Weighted clusters for the spin-1/2 Heisenberg model on the line graph of the prismatic pentagonal lattice, J = (1, 1, 1, 1, 1)

Spins 1/2 sit on the infinite line graph of the prismatic pentagonal lattice (a site on each of its bonds, with two sites joined if those bonds meet). Its 2D cell has five sites (A, B1, B2, C1, C2), and C1(−1,1) is C1 shifted by (−1,1) cells. Each cell's twelve bonds form five symmetry classes:
class 1, J₁ = 1: B1–C1(−1,1), B1–C2(0,1), B2–C1, B2–C2 (making chains)
class 2, J₂ = 1: C1–C2, C1–C2(1,0) (making chains)
class 3, J₃ = 1: A–B1, A–B1(−1,0), A–B2, A–B2(−1,0) (making one-dimensional strands)
class 4, J₄ = 1: B1–B2 (making dimers)
class 5, J₅ = 1: A–A(1,0) (making chains)
H = Σ J Sᵢ·Sⱼ counts each bond once, with ħ = 1. Bound the ground-state energy per site, e.

Bounds are rounded outwards (lower ones down, upper ones up), and a tiny safety margin can shift even round values. Unless stated otherwise, gaps and percentages come from the printed numbers.

Let c₁, c₂, c₃, c₄, c₅ be the means of ⟨S·S⟩ over each class. Then e = 0.8 c₁ + 0.4 c₂ + 0.8 c₃ + 0.2 c₄ + 0.2 c₅. Adding angular momenta shows 2c₁ + c₂ ≥ −3/4 on a triangle (B2, C1, C2), 2c₃ + c₅ ≥ −3/4 on a triangle (A, B2, A(1,0)) and 2c₃ + c₄ ≥ −3/4 on a triangle (A, B1, B2). Multiplying by 0.4, 0.2 and 0.2 and summing gives e ≥ −0.6000.

Any state bounds e from above. These repeat a unit along the given cell vectors, perhaps with commuting or disjoint gates on top, so that interval arithmetic can evaluate them on the infinite lattice.
optimized unit | repeated by | e ≤
five unentangled spins | (1,0) (0,1) | −0.25 + 10⁻⁶
five spins with 12 commuting gates exp(−iθSᶻSᶻ), one a bond, in local axes | (1,0) (0,1) | −0.3996
one 15-site cluster | (2,−1) (1,1) | −0.4150
one 15-site cluster joined by two 4-site and one 3-site gate | (2,−1) (1,1) | −0.4361

For Anderson's cluster bound, spread one cell's total couplings, 4 for c₁, 2 for c₂, 4 for c₃, 1 for c₄ and 1 for c₅, over the matching terms in a cluster, to make an operator W. Averaged over its symmetry copies, ⟨W⟩ = 5e in the ground state, so e ≥ λ/5 for its lowest eigenvalue λ. The weights can be tuned, and other terms added with weights that cancel over equivalent places, since neither changes that average. These are five of 37 clusters tried with tuned weights, each the best trade-off of bound and simplicity in its size range, except IV, picked as a weaker contrast:
I, a class-1 bond with its six neighbours: B1, C1(−1,1), A, A(1,0), B2, C2(0,1), C2(−1,1), B2(−1,1)
II, A with its six neighbours and three further sites: A, B1(−1,0), B2(−1,0), A(−1,0), B1, B2, A(1,0), C1(−1,0), C2, C1
III, a pentagon with its seven neighbours and one further site: A, B2, C2, C1(−1,0), B2(−1,0), B1(0,−1), B2(0,−1), B1, B1(−1,0), A(1,0), A(−1,0), C1, C2(−1,0)
IV, A with its six neighbours and six further sites: A, A(1,0), A(−1,0), B1, B2, B1(−1,0), B2(−1,0), C2, C1(−1,0), C1(−1,1), C2(−1,1), B1(0,−1), B2(−1,1)
V, a tetrahedron with its ten neighbours and two further sites: A, B1, B2, A(1,0), A(−1,0), A(2,0), A(−2,0), A(3,0), B1(1,0), B1(−1,0), B2(1,0), B2(−1,0), C1, C2, C2(0,1), C1(−1,1)

The table has certified lower bounds on e, with the number of free weights in brackets. The gap is from a row's best bound to the best trial state's energy, relative to that energy's magnitude, 0.4361.
cluster | sites | bonds by class | equal weights | tuned weights | added pair terms | added four-site terms | gap | seconds
I | 8 | 4+2+4+1+1 | −0.6001 | −0.5476 (7) | −0.5469 (12) | −0.5457 (39) | 25% | 0.1
II | 10 | 3+2+8+2+2 | −0.6501 | −0.5227 (12) | −0.5208 (26) | not run | 19% | 0.2
III | 13 | 6+3+8+3+2 | −0.5664 | −0.5014 (7) | −0.4990 (16) | not run | 14% | 2
IV | 13 | 8+2+8+2+2 | −0.6045 | −0.5501 (2) | none free | not run | 26% | 0.9
V | 16 | 4+2+12+3+5 | −0.5766 | −0.5446 (5) | −0.5435 (10) | not run | 25% | 24
On III, tuned weights close 50% of the gap from −0.5664 and added pair terms 1.8%. The 13 sites of III beat the 16 of V by 0.0445.

Number the sites of III from 1 to 13. Each row's terms share its weight evenly.
for | terms | equal weight | mean in a ground state of that W | tuned weight
c₁ | 2–3, 4–5 | 4/3 | 0.071 | 1.682
c₁ | 2–12, 5–13 | 4/3 | −0.226 | 1.308
c₁ | 3–6, 4–6 | 4/3 | −0.270 | 1.01
c₂ | 3–4 | 2/3 | −0.088 | 0.745
c₂ | 3–12, 4–13 | 4/3 | −0.557 | 1.255
c₃ | 1–2, 1–5 | 1 | −0.321 | 1.562
c₃ | 1–8, 1–9 | 1 | −0.317 | 1.169
c₃ | 2–10, 5–11 | 1 | −0.437 | 0.802
c₃ | 8–10, 9–11 | 1 | −0.527 | 0.467
c₄ | 2–8, 5–9 | 2/3 | 0.221 | 0.956
c₄ | 6–7 | 1/3 | −0.483 | 0.044
c₅ | 1–10, 1–11 | 1 | 0.151 | 1
Equal weights let c₁ be −0.270 on 3–6 but 0.071 on the equivalent 2–3. Tuning gives these two terms the weights 0.51 and 0.84, and both means become −0.199 in a mixture of the tuned W's lowest states. For total Sᶻ = 1/2, 3/2, 5/2, 7/2, 9/2, W's lowest levels are −2.5071, −2.5064, −2.4656, −2.1833, −1.1624, and no other sector goes below the least of them. With these rounded weights, interval Cholesky factorization proves W ≥ −2.5071, so e ≥ −0.5015. The table's −0.5014 comes from a separate certificate, with the weights tuned to seven decimals.

That optimum still tells apart operators that the lattice makes equivalent. Added terms equalize the sets (a) and (b) in turn, each the best of up to four tried, using two of the nine further free weights.
set | added terms | mean just before its turn | weight
(a) | S·S on 2–4, 3–5 | 0.009 | 0.148
(a) | S·S on 6–12, 6–13 | −0.097 | −0.148
(b) | S·S on 2–7, 5–7 | 0.020 | 0.045
(b) | S·S on 6–8, 6–9 | −0.050 | −0.045
The twelve earlier weights are now 1.685, 1.281, 1.034, 0.782, 1.218, 1.501, 1.148, 0.826, 0.525, 0.979, 0.021, 1. With this rounding, W ≥ −2.4983, so e ≥ −0.4997, a gain of 0.0018. With unrounded weights, the two steps bring 83% and 17% of the gain. The table's −0.4990 comes from a separate certificate, with all 16 free weights tuned to seven decimals.

The best lower bound is the table's entry for III with added pair terms, whose certificate isn't printed. So −0.4990 ≤ e ≤ −0.4361, which is 0.1861 to 0.2490 below the unentangled state's −0.25. Diagonalizing 20 sites with periods (3,−1) (1,1) gives an uncertified −0.4728.
uncertified mean | optimum of cluster III | best trial state | difference × coefficient in e
c₁ | −0.2048 | −0.1486 | 0.0450
c₂ | −0.2754 | −0.2889 | −0.0054
c₃ | −0.1508 | −0.1449 | 0.0047
c₄ | −0.2905 | −0.2581 | 0.0065
c₅ | −0.2312 | −0.1705 | 0.0121
The last column adds up to 0.0629, which is cluster III's gap.

Retuning cluster III, without added terms, at other values of J₄ gives these bounds, beside some of its uncertified means:
J₄ | e ≥ | c₄
0.25 | −0.5111 | 0.18
0.5 | −0.5027 | 0.14
0.75 | −0.4976 | 0.05
1.25 | −0.5264 | −0.61
1.5 | −0.5587 | −0.67
2 | −0.6276 | −0.70